Three electrons in a box with two barriers, in one dimension

Three electrons (ħ = m = 1) move in the continuum between hard walls at x = ±8, in the potential v(x) = 4χ[−3, −2] + 2χ[2.25, 2.75], where χ is 1 on its interval and 0 elsewhere. They have the softened Coulomb repulsion w(r) = 1/√(r² + 0.0625). E is the lowest doublet, and E′ the lowest quartet.

Bounds, including those on w, one-electron levels and Onsager's cost, are rounded outwards (lower ones down, upper ones up). Tabulated gaps come from the printed numbers.

The lowest one-electron levels are:
orbital | free wavenumber | energy to first order in v | certified at least
1 | (1/16)π | 0.019 + 0.485 | 0.133
2 | (1/8)π | 0.077 + 0.429 | 0.171
3 | (3/16)π | 0.173 + 0.021 | 0.193
4 | (1/4)π | 0.308 + 0.515 | 0.552
Dropping w gives E ≥ 2 × 0.133 + 0.171 = 0.437, and w ≥ w(16) ≥ 0.062 for each of three pairs raises that to 0.623.

Onsager: w is positive definite, so the three electrons with countercharges 0.3, 0.3 and 0.4 at −5.5, 0.25 and 5.5 have energy ≥ 0, self-terms included. In place of their repulsion, v gains 0.3w(|x + 5.5|) + 0.3w(|x − 0.25|) + 0.4w(|x − 5.5|), at a cost of ½(3 + 0.3² + 0.3² + 0.4²)w(0) + 0.12w(5.25) + 0.09w(5.75) + 0.12w(11) ≤ 6.730. The new levels give E ≥ 2 × 0.693 + 0.715 − 6.730 = −4.629, worse than dropping w.

A preliminary trial state gives E ≤ 1.01. Bazley's inequality w ≥ P[P(w + c)⁻¹P]⁻¹P − c holds for any projection P and shift c > 0. If P keeps the orbital products with energy under the cutoff 1.01 + 3c, all others stay at or above 1.01, and a finite matrix gives the bound. Projected singly, the pairs in the orbitals (1,1,2), even or odd under exchange, would trade means for harmonic means:
pair | number | ⟨w⟩ | 1/⟨1/(w + 0.02)⟩ − 0.02
(1,1) even | 1 | 0.981 | 0.449
(1,2) odd | 1.5 | 0.126 − 0.009 ≈ 0.117 | 0.108
(1,2) even | 0.5 | 0.126 + 0.009 ≈ 0.135 | 0.109
First order is about 0.437 + 0.981 + 1.5 × 0.117 + 0.5 × 0.135 ≈ 1.661. The cutoff 1.07 keeps 26 doublets and gives 0.995. The best trial state's main configurations in the first eight orbitals have these uncertified weights.
orbitals | energy | in that matrix's lowest state | in the best trial state
(1,1,2) | 2 × 0.133 + 0.171 = 0.437 | 0.0011 | 0.3532
(1,2,3) | 0.133 + 0.171 + 0.193 = 0.497 | 0.9213 | 0.3135
(2,3,3) | 0.171 + 2 × 0.193 = 0.557 | 0.0009 | 0.2749
(1,2,4) | 0.133 + 0.171 + 0.552 = 0.856 | 0.0002 | 0.0215
(2,3,4) | 0.171 + 0.193 + 0.552 = 0.916 | 0.0215 | 0.0112
(1,1,3) | 2 × 0.133 + 0.193 = 0.459 | 0.0016 | 0.0072
(2,2,3) | 2 × 0.171 + 0.193 = 0.535 | 0.0012 | 0.0061
all others | – | 0.0522 | 0.0124

Rayleigh–Ritz gives upper bounds, and gaps are relative to w's effect, 0.568.
c | cutoff | states | lower | upper | gap | time
0.02 | 1.07 | 26 | 0.995 | 1.009 | 2.5% | 70 ms
0.3 | 1.91 | 81 | 1.00425 | 1.00502 | 0.14% | 80 ms
1 | 4.01 | 327 | 1.00456 | 1.00473 | 0.030% | 0.16 s
2 | 7.01 | 892 | 1.004604 | 1.004702 | 0.017% | 0.82 s
So 1.004604 ≤ E ≤ 1.004702. Even without w, the enclosures of the orbital energies would leave a gap of 7.8×10⁻⁵. The trial state has ⟨Σw⟩ ≈ 0.493 and largest natural occupations 1.121, 1.000, 0.875, 0.004.

The same method encloses the other state.
state | bound without w | main orbitals and weight | lower | upper | minus E
lowest quartet | 0.497 | (1,2,3), 97% | 1.005381 | 1.005443 | [0.000679, 0.000839]

Other repulsions give:
w | E | E′ − E
0.1/√(r² + 0.0625) | [0.53061, 0.53097] | [0.02003, 0.02048]
0.25/√(r² + 0.0625) | [0.62077, 0.62110] | [0.00762, 0.00804]
0.5/√(r² + 0.0625) | [0.75326, 0.75349] | [0.00281, 0.00312]
1.5/√(r² + 0.0625) | [1.24761, 1.24770] | [0.00017, 0.00034]